The ground-state spin of Fe₁₂ as a sawtooth ring of 6 triangles

All 12 sites are Fe³⁺ (s = 5/2). H = Σ J Sᵢ·Sⱼ over 18 bonds (model values, cm⁻¹):
J = 50 on 1–3, 1–11, 3–5, 5–7, 7–9, 9–11
J = 10 on 1–2, 1–12, 2–3, 3–4, 4–5, 5–6, 6–7, 7–8, 8–9, 9–10, 10–11, 11–12
Without diagonalizing, which total spin from 0 to 30 has the least energy E(S)? M is the total Sᶻ.

Bounds are rounded outwards (lower ones down, upper ones up). Differences and the percentage come from the printed bounds.

Lieb–Mattis fails on the loop 1–2–3–1, with its 3 antiferromagnetic bonds. A best collinear state turns 3, 7, 11 down and frustrates 1–2, 1–12, 4–5, 5–6, 8–9, 9–10, for an energy −2625 + 2×375 = −1875 and |M| = 15. Others tie with it at |M| = 0, 5 and 10.

S(A) sums the spins on the sites A, and a ⊗ b → c gives the sizes of two spins and of their sum. In a coupled state Sᵢ acts as gᵢS(A) (projection theorem), with g = 1 at first. Joining A to B adds the energy K times the product S(A)·S(B), where K = Σ J gᵢgⱼ over the bonds between them:
  Align S(2,4,6,8,10,12) to 15: g = 1/6.
  Align S(3,11) to 5: g = 1/2.
  Align S(5,9) to 5: g = 1/2.
  S(5,9) with S₇, 5 ⊗ 5/2 → 5/2: product (8.75 − 30 − 8.75)/2 = −15, K = 2×50×(1/2) = 50, energy −750; g scales by (30 − 15)/8.75 = 12/7 and −5/7.
  S₁ with S(5,7,9), 5/2 ⊗ 5/2 → 5: product (30 − 8.75 − 8.75)/2 = 6.25, K = 0, energy 0; g scales by 1/2 and 1/2.
  S(1,5,7,9) with S(3,11), 5 ⊗ 5 → 1: product (2 − 30 − 30)/2 = −29, K = 2×50×(1/2)×(1/2) + 2×50×(3/7)×(1/2) = 325/7, energy −9425/7; g scales by 1/2 and 1/2.
  S(1,3,5,7,9,11) with S(2,4,6,8,10,12), 1 ⊗ 15 → 14: product (210 − 2 − 240)/2 = −16, K = 6×10×(1/6)×(1/4) + 4×10×(1/6)×(3/14) + 2×10×(−5/28)×(1/6) = 10/3, energy −160/3.
So min E ≤ −750 − 9425/7 − 160/3 = −45145/21, with S = 14. A matrix-product state certifies E(1) ≤ −2225.3. Any sector with a lower bound above that is out.

Split H − 70M into solvable pieces, whose minima add up to a lower bound. M′ is a piece's own M:
  20 S₁·S(3,11) is least at 5/2 ⊗ 5 → 5/2: 20×(−15) = −300; likewise S₃·S(1,5), S₅·S(3,7), S₇·S(5,9), S₉·S(7,11) and S₁₁·S(1,9)
  5 S(1,2,3)² − 35M′ is least at spin 5/2: 5×8.75 − 35×(5/2) = −43.75; likewise S(1,11,12)², S(3,4,5)², S(5,6,7)², S(7,8,9)² and S(9,10,11)²
Bonds in several pieces get their full J: 2×20 + 10 = 50 on 1–3 (and bonds equivalent by symmetry). The pieces' fields total 2×35 = 70 on 1, 3, 5, 7, 9, 11; 35 on 2, 4, 6, 8, 10, 12. The field missing on single spins costs at most 6×35×(5/2) = 525. Subtract the squares' s(s+1) terms, 787.5. The sum is −6×300 − 6×43.75 − 525 − 787.5 = −3375, so at M = S, E(S) ≥ −3375 + 70S. That reaches −2225.3 at S ≈ 16.42, and excludes S ≥ 17.

A moment bound minimizes ⟨H⟩ requiring only ⟨O†O⟩ ≥ 0 for spin polynomials O of a given degree (at degree 3, scalars and vectors on connected sites), and that S² acts as S(S+1) in the moments used. Optimality adds two facts about a sector's lowest state: ⟨[H, Sᵢ·Sⱼ×Sₖ]⟩ = 0, and ⟨[O, [H, O]]⟩ ≥ 0 for O = Σ c Sᵢ·Sⱼ. Certified bounds on E(S) (costs are for S = 1), with a dash where one wasn't run:
S | multiplets | degree 1 (9 moments, <0.1 s) ≥ | degree 2 (223, 0.3 s) ≥ | + optimality (223, 0.6 s) ≥ | + degree 3 (821, 2 s) ≥ | trial ≤
0 | 1,949,156 | −2677.6 | −2250.5 | −2248.0 | −2234.4 | −2224.8
1 | 5,696,691 | −2677.6 | −2250.5 | −2248.1 | −2234.5 | −2225.3
2 | 9,010,561 | −2677.6 | −2250.4 | −2248.2 | −2234.5 | −2224.7
3 | 1.2×10⁷ | −2677.6 | −2250.2 | −2248.1 | −2234.4 | −2225.2
4 | 1.3×10⁷ | −2677.6 | −2249.7 | −2247.7 | −2234.3 | −2224.1
5 | 1.4×10⁷ | −2677.6 | −2249.1 | −2247.0 | −2234.0 | −2224.7
6 | 1.5×10⁷ | −2677.6 | −2248.2 | −2246.0 | −2233.6 | −2222.6
7 | 1.4×10⁷ | −2677.6 | −2247.0 | −2244.6 | – | −2219.7
8 | 1.3×10⁷ | −2677.6 | −2245.6 | −2243.1 | – | −2218.1
9 | 1.1×10⁷ | −2677.6 | −2244.0 | −2241.5 | – | −2217.2
10 | 9,383,451 | −2677.6 | −2242.2 | −2239.7 | – | −2216.9
11 | 7,582,366 | −2677.6 | −2240.1 | −2237.8 | – | −2218.3
12 | 5,891,666 | −2677.6 | −2237.9 | −2235.7 | – | –
13 | 4,401,891 | −2677.6 | −2235.4 | −2233.4 | – | –
14 | 3,160,729 | −2677.6 | −2232.2 | −2230.1 | – | −2149.7
15 | 2,179,100 | −2677.6 | −2208.4 | – | – | –
16 | 1,440,516 | −2673.1 | −2123.6 | – | – | –
The spins not listed are already excluded.

Degree 1 removes none; degree 2 removes S = 15 and 16; optimality removes none; degree 3 removes none. E(1) is enclosed to 9.2 cm⁻¹ (0.41% of 2225.3). The bounds don't decide among S = 0 to 14. The trial energy for S = 3 is level with that for 1 to within rounding, and E(3) is enclosed to 9.2.

Uncertified mean ⟨Sᶻᵢ⟩ at M = S = 1 in the last relaxation (trial state in brackets): −0.01 (−0.0003) on {1,3,5,7,9,11}, 0.18 (0.17) on {2,4,6,8,10,12}. Over all sites they add up to M, apart from rounding.